Density-matrix bounds for H₂PPH₂ and HCNH⁺ at infinite separation

A is diphosphane (H₂PPH₂). The model geometry is C2h, with these bond lengths in Å: P1–P2 2.25; P1–H1, P1–H2, P2–H3, P2–H4 1.43. Angle: H1–P1–P2 93°. Dihedrals: H2–P1–P2–H3 −88°, H1–P1–P2–H3 180°. H_A is its Coulomb Hamiltonian in the natural orbitals of a ¹Ag CASSCF(2,2)/cc-pVDZ solution (C2h labels), with 16 inner orbitals (6 ag, 2 bg, 2 au, 6 bu) kept full. It is counted from the determinant with occupations |20⟩, at −683.7927 hartree.
1 (ag): σ(P1–P2); P 3p 94%
2 (bu): σ*(P1–P2); P 3p 86%, P 3s 10%

B is protonated hydrogen cyanide (HCNH⁺). The model geometry is linear, with these bond lengths in Å: C–N 1.14; C–H1 1.10; N–H2 1.02. H_B is its Coulomb Hamiltonian in the natural orbitals of a ¹A₁ CASSCF(6,6)/cc-pVDZ solution (C2v labels), with 4 inner orbitals (4 a₁) kept full. It is counted from the determinant with occupations |222000⟩, at −93.1649 hartree.
3 (a₁): σ(N–H2); N 2p 38%, H2 1s 30%, N 2s 30%
4 (b₁), 5 (b₂): π(C–N); N 2p 61%, C 2p 38%
6 (b₁), 7 (b₂): π*(C–N); C 2p 60%, N 2p 37%
8 (a₁): σ*(N–H2); H2 1s 64%, N 2p 15%

E is the lowest energy, in millihartree (mEh), of H = H_A + H_B with 8 electrons, in any spin and shared in any way between these fixed orbitals. This finite model is defined by its integrals in double precision, and its lower bounds say nothing about the continuum. Does a lower bound for the whole equal the sum of those for the parts?

Energy bounds are rounded outwards (lower ones down, upper ones up). The gaps and percentages that follow come from the printed numbers.

⟨H⟩ is linear in the one- and two-electron density matrices (the moments), so its minimum under conditions that every state obeys is a lower bound, here certified in interval arithmetic. The minimizing moments are called the optimum. With annihilators a, occupations n = a†a and their total N, ⟨Y†Y⟩ ≥ 0 for any linear combination Y of monomials aa (D), a†a† (Q) or a†a (G). For aaa (T1) or a†aa (T2), the three-electron terms cancel in ⟨Y†Y + YY†⟩ ≥ 0. T2′ is ⟨Y†Y + CC†⟩ ≥ 0, where C is of type a†aa and Y adds single annihilators to it.

With 2 electrons, A's lowest singlet has the leading weights |20⟩ 0.987, |02⟩ 0.013. With 6 electrons, B's lowest singlet has the leading weights |222000⟩ 0.935, |211110⟩ 0.020, |202200⟩ 0.015, |220020⟩ 0.015. H conserves N_A, the number of electrons on A, so each part can be bounded alone at each charge, by DQG from below and full CI from above.
N_A | charges | spins of the trial states | E_A in | E_B in | sum in
0 | H₂PPH₂²⁺ + HCNH⁻ | 0, 1 | [1344.2, 1344.3] | [476.8, 488.3] | [1821.0, 1832.6]
1 | H₂PPH₂⁺ + HCNH | 1/2, 1/2 | [456.0, 456.1] | [−75.5, −54.3] | [380.5, 401.8]
2 | H₂PPH₂ + HCNH⁺ | 0, 0 | [−11.637, −11.636] | [−115.672, −108.344] | [−127.309, −119.980]
3 | H₂PPH₂⁻ + HCNH²⁺ | 1/2, 1/2 | [288.2, 288.3] | [721.8, 743.2] | [1010.0, 1031.5]
4 | H₂PPH₂²⁻ + HCNH³⁺ | 0, 1 | [1003.6, 1003.7] | [2034.9, 2046.7] | [3038.5, 3050.4]
So −127.309 ≤ E ≤ −119.980, and this model's lowest split is H₂PPH₂ + HCNH⁺. T1 and T2′ on each part raise the lower bound to −120.774. The trial energy of H₂PPH₂⁺ + HCNH is 521.78 mEh higher. This transfer energy is not the real species', since the orbitals were optimized for H₂PPH₂ + HCNH⁺, and favour those charges. The correlation energy, −E, is thus 119.98 mEh.

Now bound all 8 orbitals together, with spin-averaged moments and only ⟨X(N − 8)⟩ = 0 for X = 1 or a†a. The integer cuts are ⟨(N_A − j)(N_A − j − 1)⟩ ≥ 0 for whole j, which hold since no integer lies between j and j + 1. Gaps are to the numerically exact trial energy, −119.980. The last four columns are rounded, uncertified moments of each optimum.
conditions | E ≥ | gap over correlation energy | seconds | ⟨N_A⟩ | its variance | ⟨H_A⟩ | ⟨H_B⟩
DQ | −1399 | 1066% | 0.1 | 2.000 | −2.000 | 12.5 | −1410.7
DQ, and variance ≥ 0 | −681 | 468% | 0.1 | 1.992 | 0.000 | 275.6 | −956.1
DQG | −127.39 | 6.2% | 0.3 | 2.000 | 0.000 | −11.5 | −115.8
DQG+T1 | −122.92 | 2.5% | 0.5 | 2.000 | 0.000 | −11.6 | −111.3
DQG, plus T1 and T2′ on each part | −120.819 | 0.70% | 1.0 | 2.000 | 0.000 | −11.6 | −109.2
DQG+T1+T2′ | −120.774 | 0.66% | 1.7 | 2.000 | 0.000 | −11.6 | −109.1
DQG and integer cuts | −127.39 | 6.2% | 0.3 | 2.000 | 0.000 | −11.5 | −115.8
DQG+T1+T2′ and integer cuts | −120.774 | 0.66% | 1.8 | 2.000 | 0.000 | −11.6 | −109.1

DQ allows a negative variance, which G forbids with Y = N_A − 2.000. Variance ≥ 0 alone brings 56% of G's gain. DQG on the whole is 0.081 mEh (0.068% of the correlation energy) below DQG on the parts. Its occupations are 1.97, 0.03, 1.98, 1.94, 1.94, 0.06, 0.06, 0.02, against 1.97, 0.03, 1.98, 1.94, 1.94, 0.06, 0.06, 0.02 in Ψ, the product of the two trial states, each averaged over its spin.

The DQG optimum violates T1 within one part, for example on orbitals 3 [B: σ(N–H2)], 4 [B: π(C–N)], 6 [B: π*(C–N)] and 8 [B: σ*(N–H2)]. Take Y₁ = a₈↓a₈↑a₄↑ and Y₂ = a₈↓a₆↑a₃↑ (braces are anticommutators).
rounded mean of | Ψ | DQG
{Y₁†, Y₁} = n₄↑n₈↑n₈↓ + (1−n₄↑)(1−n₈↑)(1−n₈↓) = 1 − n₄↑ − n₈↑ − n₈↓ + n₄↑n₈↑ + n₄↑n₈↓ + n₈↑n₈↓ | 0.0328 | 0.0362
{Y₂†, Y₂} = n₃↑n₆↑n₈↓ + (1−n₃↑)(1−n₆↑)(1−n₈↓) | 0.0030 | 0.0007
{Y₁†, Y₂} = [n₈↓ + (1−n₈↓)]a†₄↑a†₈↑a₆↑a₃↑ = a†₄↑a†₈↑a₆↑a₃↑ | −0.0088 | −0.0095
In the last column the cross term's size exceeds the Cauchy–Schwarz limit √(0.0362×0.0007) = 0.0050. For Y = Y₁ + 3Y₂, ⟨Y†Y + YY†⟩ = 0.0362 + 9×0.0007 − 6×0.0095 = −0.0145, against 0.0070 in Ψ. Adding this 2×2 block gives E ≥ −127.28, closing 1.5% of the gap.

The DQG optimum violates T2 within one part, for example on orbitals 3 [B: σ(N–H2)], 4 [B: π(C–N)], 6 [B: π*(C–N)] and 8 [B: σ*(N–H2)]. Take Y₁ = a†₈↓a₆↓a₃↑ and Y₂ = a†₃↓a₄↓a₃↑.
rounded mean of | Ψ | DQG
{Y₁†, Y₁} = n₃↑n₆↓(1−n₈↓) + (1−n₃↑)(1−n₆↓)n₈↓ = n₈↓ + n₃↑n₆↓ − n₃↑n₈↓ − n₆↓n₈↓ | 0.0340 | 0.0360
{Y₂†, Y₂} = n₃↑(1−n₃↓)n₄↓ + (1−n₃↑)n₃↓(1−n₄↓) | 0.0038 | 0.0005
{Y₁†, Y₂} = [n₃↑ + (1−n₃↑)]a†₃↓a†₆↓a₈↓a₄↓ = a†₃↓a†₆↓a₈↓a₄↓ | −0.0088 | −0.0095
In the last column the cross term's size exceeds the Cauchy–Schwarz limit √(0.0360×0.0005) = 0.0042. For Y = Y₁ + 3Y₂, ⟨Y†Y + YY†⟩ = 0.0360 + 9×0.0005 − 6×0.0095 = −0.0165, against 0.0154 in Ψ. Adding this 2×2 block gives E ≥ −127.21, closing 2.4% of the gap. Some tries that closed less are left out.